Saturation field of competing exchange on a modulated checkerboard lattice, J = (0.4, −1, 1, 0.8)

Spins 1/2 sit on an infinite checkerboard lattice with a periodic pattern of couplings. Its 2D cell has four sites (A1 to A4), and A4(1,0) is A4 shifted by (1,0) cells. Each cell's twelve bonds form four symmetry classes:
class 1, J₁ = 0.4: A1–A4, A1–A4(1,0), A2–A3, A2–A3(1,0) (making chains)
class 2, J₂ = −1: A1–A3, A2–A4(1,−1) (making dimers)
class 3, J₃ = 1: A1–A3(1,1), A2–A4 (making dimers)
class 4, J₄ = 0.8: A1–A2, A1–A2(0,1), A3–A4, A3–A4(0,−1) (making chains)
H = Σ J Sᵢ·Sⱼ − h Σ Sᶻᵢ counts each bond once, with ħ = 1. Bound h*, the least h at which the fully polarized state is a ground state.

Bounds are rounded outwards (lower ones down, upper ones up). Gaps come from the printed bounds.

Let p₁, p₂, p₃, p₄ average the singlet projector Π = 1/4 − S·S by class, and n average ν = 1/2 − Sᶻ. A cell's energy exceeds the polarized state's by −1.6 p₁ + 2p₂ − 2p₃ − 3.2 p₄ + 4hn. Since 0 ≤ Πᵢⱼ ≤ νᵢ + νⱼ, and the antiferromagnetic couplings sum to 3.4 at A1, h* ≤ 3.4.

Give a magnon, or one flipped spin, the amplitudes u = −3, 5, 0, −4 on A1, A2, A3, A4, changing sign with each step along the first axis. A bond's Π is then (Δu)²/2, and by class Σ(Δu)² is 1² + 2 × 5² + 7² = 100, 1² + 3² = 10, 3² + 9² = 90 and 2 × 4² + 2 × 8² = 160. So h* ≥ (0.4 × 100 − 10 + 90 + 0.8 × 160)/(2 × 50) = 62/25 = 2.48.

This optimized state lies below the polarized one for h under its entry, by interval arithmetic.
state | h* ≥
one magnon, with Bloch phases (30°, 90°) per cell | 2.579
A search for compact bound states of two, three or four magnons found none that beats one magnon.

Spread the coefficients of −1.6 p₁ + 2p₂ − 2p₃ − 3.2 p₄ + 4hn over a cluster to make an operator W, perhaps with added terms whose weights cancel over equivalent places. If W ≥ 0, then summing its symmetry copies shows that no state lies below the polarized one, so h* ≤ h. Here is one of 12 clusters tried with tuned weights, the best trade-off of bound and simplicity in its size range:
I, a tetrahedron with two of its twelve neighbours: A1, A2, A3, A4, A1(0,−1), A3(0,1)
The table has the best h at which a search by Newton's method certified each, to 0.001, with the number of free weights in brackets.
cluster | sites | equal weights | tuned weights | added pair terms | added three-site terms | gap relative to 2.579 | seconds
I | 6 | 4.885 | 2.580 (3) | 2.580 (5) | none free | 0.039% | 0.6

At h = 2.58, number the sites of I from 1 to 6 and share out these weights evenly:
Π, class 1, total −1.6: −1.6 over 1–4, 2–3
Π, class 2, total 2: 2 over 1–3
Π, class 3, total −2: −2 over 2–4
Π, class 4, total −3.2: −3.2 over 1–2, 3–4; 0 over 2–5, 4–6
ν, total 10.32: 3.799 over 1, 3; 6.52 over 2, 4; 0.001 over 5, 6
With 1 to 6 flipped spins, W's lowest levels are 0.00035, 0.00085, 0.0014, 0.75, 3.8, 10. Interval Cholesky factorization proves W ≥ 0.00035 outside the polarized state, where it vanishes, so h* ≤ 2.58.

So 2.579 ≤ h* ≤ 2.580. The two sides are only 0.001 apart.